Masses 1, 4, 4, 4 and 5 with charges 2, 1, 1, 2 and 1 in a 3D trap, at coupling 0.2

In the 3D continuum (ħ = 1), with no exchange symmetry imposed,
H = p₁²/2 + p₂²/8 + p₃²/8 + p₄²/8 + p₅²/10 + r₁² + r₂²/2 + r₃²/2 + r₄² + r₅²/2 + 0.4/r₁₂ + 0.4/r₁₃ + 0.8/r₁₄ + 0.4/r₁₅ + 0.2/r₂₃ + 0.4/r₂₄ + 0.2/r₂₅ + 0.4/r₃₄ + 0.2/r₃₅ + 0.4/r₄₅.
Bound the lowest energy E.

Final and intermediate bounds are rounded outwards (lower ones down, upper ones up), with their coefficients rounded in the safe direction. Gaps come from the printed bounds.

1. No repulsion. Dropping the positive repulsion leaves independent oscillators, so E ≥ (3/2)(√2 + 1/2 + 1/2 + √2/2 + √5/5) ≥ 5.352.

2. Tangents. By convexity in r², g/r ≥ 3g/(2d) − gr²/(2d³):
d = 1.5: 0.4/r₁₂ ≥ 0.4 − 0.119r₁₂²/2
d = 1.5: 0.4/r₁₃ ≥ 0.4 − 0.119r₁₃²/2
d = 1.5: 0.8/r₁₄ ≥ 0.8 − 0.238r₁₄²/2
d = 1.5: 0.4/r₁₅ ≥ 0.4 − 0.119r₁₅²/2
d = 1.4: 0.2/r₂₃ ≥ 0.2142 − 0.073r₂₃²/2
d = 1.4: 0.4/r₂₄ ≥ 0.4285 − 0.146r₂₄²/2
d = 1.4: 0.2/r₂₅ ≥ 0.2142 − 0.073r₂₅²/2
d = 1.4: 0.4/r₃₄ ≥ 0.4285 − 0.146r₃₄²/2
d = 1.4: 0.2/r₃₅ ≥ 0.2142 − 0.073r₃₅²/2
d = 1.3: 0.4/r₄₅ ≥ 0.4615 − 0.183r₄₅²/2
The potential is then at least 3.9611 + Σ Kᵢⱼrᵢ·rⱼ/2, with K = [1.405, 0.119, 0.119, 0.238, 0.119; 0.119, 0.589, 0.073, 0.146, 0.073; 0.119, 0.073, 0.589, 0.146, 0.073; 0.238, 0.146, 0.146, 1.287, 0.183; 0.119, 0.073, 0.073, 0.183, 0.552].

3. A sum of squares. For symmetric B and the mass matrix M, Σ ‖(∇ⱼ + (Br)ⱼ)ψ‖²/(2mⱼ) ≥ 0 says that the kinetic energy plus r·BM⁻¹Br/2 is at least (3/2)Σ Bᵢᵢ/mᵢ. B = [1.17, 0.07, 0.07, 0.13, 0.07; 0.07, 1.49, 0.08, 0.14, 0.09; 0.07, 0.08, 1.49, 0.14, 0.09; 0.13, 0.14, 0.14, 2.22, 0.19; 0.07, 0.09, 0.09, 0.19, 1.61] leaves
K − BM⁻¹B = [0.028445, 0.003815, 0.003815, 0.00619, 0.005235; 0.003815, 0.020955, 0.00198, 0.00083, −0.002855; 0.003815, 0.00198, 0.020955, 0.00083, −0.002855; 0.00619, 0.00083, 0.00083, 0.02098, 0.00097; 0.005235, −0.002855, −0.002855, 0.00097, 0.015605],
which is diagonally dominant, hence nonnegative. Dropping it, E ≥ 3.9611 + (3/2)(1.17 + 1.49/4 + 1.49/4 + 2.22/4 + 1.61/5) ≥ 8.149.

4. A Gaussian trial state. In exp(−r·Cr/20), ⟨pᵢ²⟩ = 0.15Cᵢᵢ, and each Cartesian component has the covariance 5C⁻¹. A component of rᵢⱼ has the variance σ² = 5(C⁻¹ᵢᵢ + C⁻¹ⱼⱼ − 2C⁻¹ᵢⱼ), and ⟨1/rᵢⱼ⟩ = √(2/π)/σ. Take C = [11, 1, 1, 2, 1; 1, 14, 1, 2, 1; 1, 1, 14, 2, 1; 2, 2, 2, 20, 2; 1, 1, 1, 2, 15], whose leading minors are 11, 153, 2119, 40664, 596336, with C⁻¹ = [55848, −2912, −2912, −4732, −2704; −2912, 43632, −2240, −3640, −2080; −2912, −2240, 43632, −3640, −2080; −4732, −3640, −3640, 31356, −3380; −2704, −2080, −2080, −3380, 40664]/596336.
Kinetic energy: 0.075(11 + 14/4 + 14/4 + 20/4 + 15/5) = 1.95
Trap: (15/2)(2·55848 + 43632 + 43632 + 2·31356 + 40664)/596336 ≤ 3.8025
Repulsion: √(238534.4/π)·(0.4/√105304 + 0.4/√105304 + 0.8/√96668 + 0.4/√101920 + 0.2/√91744 + 0.4/√82268 + 0.2/√88456 + 0.4/√82268 + 0.2/√88456 + 0.4/√78780) ≤ 3.4474
So E ≤ 1.95 + 3.8025 + 3.4474 ≤ 9.200.

Result: 8.149 ≤ E ≤ 9.200. The gap is 27.3% of the trial energy's rise above step 1, 3.848.

Second case. With no exchange symmetry imposed,
H = p₁²/2 + p₂²/8 + p₃²/8 + p₄²/8 + p₅²/10 + r₁² + r₂²/2 + r₃²/2 + r₄² + r₅²/2 + 1/r₁₂ + 1/r₁₃ + 2/r₁₄ + 1/r₁₅ + 0.5/r₂₃ + 1/r₂₄ + 0.5/r₂₅ + 1/r₃₄ + 0.5/r₃₅ + 1/r₄₅.

1. No repulsion. Dropping the positive repulsion leaves independent oscillators, so E ≥ (3/2)(√2 + 1/2 + 1/2 + √2/2 + √5/5) ≥ 5.35.

2. Tangents. By convexity in r², g/r ≥ 3g/(2d) − gr²/(2d³):
d = 1.8: 1/r₁₂ ≥ 0.833 − 0.172r₁₂²/2
d = 1.8: 1/r₁₃ ≥ 0.833 − 0.172r₁₃²/2
d = 1.7: 2/r₁₄ ≥ 1.764 − 0.408r₁₄²/2
d = 1.7: 1/r₁₅ ≥ 0.882 − 0.204r₁₅²/2
d = 2: 0.5/r₂₃ ≥ 0.375 − 0.063r₂₃²/2
d = 1.6: 1/r₂₄ ≥ 0.937 − 0.245r₂₄²/2
d = 1.7: 0.5/r₂₅ ≥ 0.441 − 0.102r₂₅²/2
d = 1.6: 1/r₃₄ ≥ 0.937 − 0.245r₃₄²/2
d = 2: 0.5/r₃₅ ≥ 0.375 − 0.063r₃₅²/2
d = 1.6: 1/r₄₅ ≥ 0.937 − 0.245r₄₅²/2
The potential is then at least 8.314 + Σ Kᵢⱼrᵢ·rⱼ/2, with K = [1.044, 0.172, 0.172, 0.408, 0.204; 0.172, 0.418, 0.063, 0.245, 0.102; 0.172, 0.063, 0.457, 0.245, 0.063; 0.408, 0.245, 0.245, 0.857, 0.245; 0.204, 0.102, 0.063, 0.245, 0.386].

3. A sum of squares. B = [1, 0.11, 0.11, 0.27, 0.14; 0.11, 1.22, 0.05, 0.28, 0.12; 0.11, 0.05, 1.28, 0.28, 0.04; 0.27, 0.28, 0.28, 1.69, 0.29; 0.14, 0.12, 0.04, 0.29, 1.28] leaves
K − BM⁻¹B = [0.015805, 0.004815, 0.005405, 0.000405, 0.004185; 0.004815, 0.010695, −0.00091, 0.00114, −0.00152; 0.005405, −0.00091, 0.014755, 0.00158, 0.00276; 0.000405, 0.00114, 0.00158, 0.014055, −0.000765; 0.004185, −0.00152, 0.00276, −0.000765, 0.013695],
which is diagonally dominant, hence nonnegative. Dropping it, E ≥ 8.314 + (3/2)(1 + 1.22/4 + 1.28/4 + 1.69/4 + 1.28/5) ≥ 11.76.

4. A Gaussian trial state. Take C = [9, 1, 1, 3, 2; 1, 10, 1, 3, 1; 1, 1, 10, 3, 1; 3, 3, 3, 16, 3; 2, 1, 1, 3, 11], whose leading minors are 9, 89, 873, 11943, 121410, with C⁻¹ = [14787, −567, −567, −2187, −1989; −567, 12937, −553, −2133, −441; −567, −553, 12937, −2133, −441; −2187, −2133, −2133, 9117, −1701; −1989, −441, −441, −1701, 11943]/121410.
Kinetic energy: 0.075(9 + 10/4 + 10/4 + 16/4 + 11/5) = 1.515
Trap: (15/2)(2·14787 + 12937 + 12937 + 2·9117 + 11943)/121410 ≤ 5.290
Repulsion: √(48564/π)·(1/√28858 + 1/√28858 + 2/√28278 + 1/√30708 + 0.5/√26980 + 1/√26320 + 0.5/√25762 + 1/√26320 + 0.5/√25762 + 1/√24462) ≤ 7.133
So E ≤ 1.515 + 5.290 + 7.133 ≤ 13.94.

Result: 11.76 ≤ E ≤ 13.94. The gap is 25.4% of the trial energy's rise above step 1, 8.59.

Third case. With no exchange symmetry imposed,
H = p₁²/2 + p₂²/8 + p₃²/8 + p₄²/8 + p₅²/10 + r₁² + r₂²/2 + r₃²/2 + r₄² + r₅²/2 + 2/r₁₂ + 2/r₁₃ + 4/r₁₄ + 2/r₁₅ + 1/r₂₃ + 2/r₂₄ + 1/r₂₅ + 2/r₃₄ + 1/r₃₅ + 2/r₄₅.

1. No repulsion. As in the last case.

2. Tangents. By convexity in r², g/r ≥ 3g/(2d) − gr²/(2d³):
d = 2: 2/r₁₂ ≥ 1.5 − 0.25r₁₂²/2
d = 2: 2/r₁₃ ≥ 1.5 − 0.25r₁₃²/2
d = 2: 4/r₁₄ ≥ 3 − 0.5r₁₄²/2
d = 2: 2/r₁₅ ≥ 1.5 − 0.25r₁₅²/2
d = 2: 1/r₂₃ ≥ 0.75 − 0.125r₂₃²/2
d = 2: 2/r₂₄ ≥ 1.5 − 0.25r₂₄²/2
d = 2: 1/r₂₅ ≥ 0.75 − 0.125r₂₅²/2
d = 2: 2/r₃₄ ≥ 1.5 − 0.25r₃₄²/2
d = 2: 1/r₃₅ ≥ 0.75 − 0.125r₃₅²/2
d = 2: 2/r₄₅ ≥ 1.5 − 0.25r₄₅²/2
The potential is then at least 14.25 + Σ Kᵢⱼrᵢ·rⱼ/2, with K = [0.75, 0.25, 0.25, 0.5, 0.25; 0.25, 0.25, 0.125, 0.25, 0.125; 0.25, 0.125, 0.25, 0.25, 0.125; 0.5, 0.25, 0.25, 0.75, 0.25; 0.25, 0.125, 0.125, 0.25, 0.25].

3. A sum of squares. B = [0.81, 0.21, 0.21, 0.39, 0.21; 0.21, 0.8, 0.15, 0.27, 0.15; 0.21, 0.15, 0.8, 0.27, 0.15; 0.39, 0.27, 0.27, 1.45, 0.27; 0.21, 0.15, 0.15, 0.27, 0.89] leaves
K − BM⁻¹B = [0.025005, −0.0026, −0.0026, 0.003035, 0.000445; −0.0026, 0.01755, −0.001825, −0.002, 0.00035; −0.0026, −0.001825, 0.01755, −0.002, 0.00035; 0.003035, −0.002, −0.002, 0.021245, 0.001915; 0.000445, 0.00035, 0.00035, 0.001915, 0.018005],
which is diagonally dominant, hence nonnegative. Dropping it, E ≥ 14.25 + (3/2)(0.81 + 0.8/4 + 0.8/4 + 1.45/4 + 0.89/5) ≥ 16.87.

4. A Gaussian trial state. Take C = [8, 2, 2, 4, 2; 2, 8, 2, 3, 2; 2, 2, 8, 3, 2; 4, 3, 3, 13, 3; 2, 2, 2, 3, 8], whose leading minors are 8, 60, 432, 4368, 29808, with C⁻¹ = [4644, −504, −504, −1080, −504; −504, 4368, −600, −576, −600; −504, −600, 4368, −576, −600; −1080, −576, −576, 3024, −576; −504, −600, −600, −576, 4368]/29808.
Kinetic energy: 0.075(8 + 8/4 + 8/4 + 13/4 + 8/5) ≤ 1.264
Trap: (15/2)(2·4644 + 4368 + 4368 + 2·3024 + 4368)/29808 ≤ 7.156
Repulsion: √(11923.2/π)·(2/√10020 + 2/√10020 + 4/√9828 + 2/√10020 + 1/√9936 + 2/√8544 + 1/√9936 + 2/√8544 + 1/√9936 + 2/√8544) ≤ 12.032
So E ≤ 1.264 + 7.156 + 12.032 ≤ 20.46.

Result: 16.87 ≤ E ≤ 20.46. The gap is 23.8% of the trial energy's rise above step 1, 15.11.